Spin-polarized electrons in a Landau level at ν = 5/11 with V₁ and V₃ repulsion: bounds in the thermodynamic limit

Spin-polarized electrons are restricted to a Landau level of the infinite plane, at filling ν = 5/11. Pairs of relative angular momentum m have the energies V₁ = 0.5 and V₃ = 1, and the others none. The magnetic length is 1. Bound e, the least energy per particle of a translation-invariant state.

Bounds are rounded outwards (lower ones down, upper ones up). Gaps come from the printed numbers.

Uniform Hartree–Fock has e₀ = 2ν Σ V_m = 15/11. Fourier components b_G of the local filling add Σ b_G² U(G)/(2ν), where U = 4 Σ V_m L_m(G²) exp(−G²/2) = (6 − 14 G² + 6 G⁴ − (2/3) G⁶) exp(−G²/2). These periodic states (the crystals are triangular), averaged over translations, bound e from above. Each shows its first shells with |b_G| > 0.002, with U at the unrounded G, and r collects the other shells and the rounding.
Stripes of wave number 1.15, G ≈ 1.15, 2.30, 3.45: e₀ + (11/10)·[2·0.315²·(−1.839) + 2·0.045²·0.082 + 2·0.097²·(−1.132) + r] ≤ 0.939, with r ≈ −0.0004.
Electron crystal, G ≈ 1.82, 3.15, 3.63: e₀ + (11/10)·[6·0.198²·0.226 + 6·0.044²·(−1.356) + 6·0.008²·(−0.908) + r] ≤ 1.405, with r ≈ −0.0003.
Two-electron bubbles, G ≈ 1.28, 2.22, 2.57: e₀ + (11/10)·[6·0.177²·(−1.649) + 6·0.031²·0.242 + 6·0.057²·(−0.614) + r] ≤ 0.972, with r ≈ −0.036.
Three-electron bubbles, G ≈ 1.05, 1.82, 2.10: e₀ + (11/10)·[6·0.173²·(−1.746) + 6·0.039²·0.226 + 6·0.060²·0.418 + r] ≤ 1.007, with r ≈ −0.0225.

The pair projector on m has the Fourier transform 4π L_m(q²) exp(−q²/2), with Laguerre's L_m. A positive-definite interaction costs at least its Hartree energy less its self-energy, which for that projector is ν − (−1)^m per particle. Pairs with even m don't occur, so their energies can be changed freely, and the others can be lowered. So use any pair energies w_m with w_m ≤ V_m for odd m and P(x) = Σ w_m L_m(x) ≥ 0 for x = q² ≥ 0. Then e ≥ −(6/11) Σ_even w_m + (16/11) Σ_odd w_m.
With w₀, …, w₄ = 0.947, 0.5, 0.393, 0.214, 0.107, Σ w_m L_m(x) = 2.161 − 2.356 x + 1.677 x²/2! − 0.642 x³/3! + 0.107 x⁴/4!. An exact root count shows P ≥ 0, with local minima of 0.00035 at q ≈ 1.50 and 0.015 at q ≈ 3.12. So e ≥ (−6/11)·1.447 + (16/11)·0.714 ≥ 0.249.

The table gives the best such bound, with w_m to six places, as more m are used. It also describes the dual optimum (uncertified): the rings where P = 0, which carry all its structure factor, and its pairs per particle in each channel, which would be 10/11 without correlations.
m ≤ | e ≥ | gap | first rings, q | pairs, m = 1, 3, … | time
0 | 0.000 | 221% | – | – | 5 ms
2 | 0.000 | 221% | – | – | 60 ms
4 | 0.249 | 162% | 1.50, 3.12 | 0.50, 0 | 0.2 s
6 | 0.249 | 162% | 1.50, 3.12 | 0.50, 0, 3.05 | 0.2 s
8 | 0.250 | 162% | 1.50, 3.12 | 0.50, 0, 3.04, 0.44 | 0.3 s
12 | 0.266 | 158% | 1.47, 2.83, 3.25 | 0.53, 0, 2.73, 0.58 | 0.3 s
20 | 0.273 | 157% | 1.46, 2.91, 3.40 | 0.55, 0, 2.58, 0.86 | 0.3 s
32 | 0.273 | 157% | 1.45, 2.91, 3.40 | 0.55, 0, 2.58, 0.85 | 0.8 s
So 0.273 ≤ e ≤ 0.939, with the lower bound from the row m ≤ 20, whose own certificate isn't printed. Gaps are shares of e₀ − 0.939 ≈ 0.425, and include the trial state's error.

Other fillings, with m ≤ 20:
ν | e ≥ | e ≤ | best state tried
1/6 | 0.000 | 0 | Laughlin 1/5 with quasiholes
1/4 | 0.000 | 0.275 | two-electron bubbles
1/3 | 0.031 | 0.449 | two-electron bubbles
2/5 | 0.160 | 0.717 | two-electron bubbles
1/2 | 0.373 | 1.102 | stripes of wave number 1.15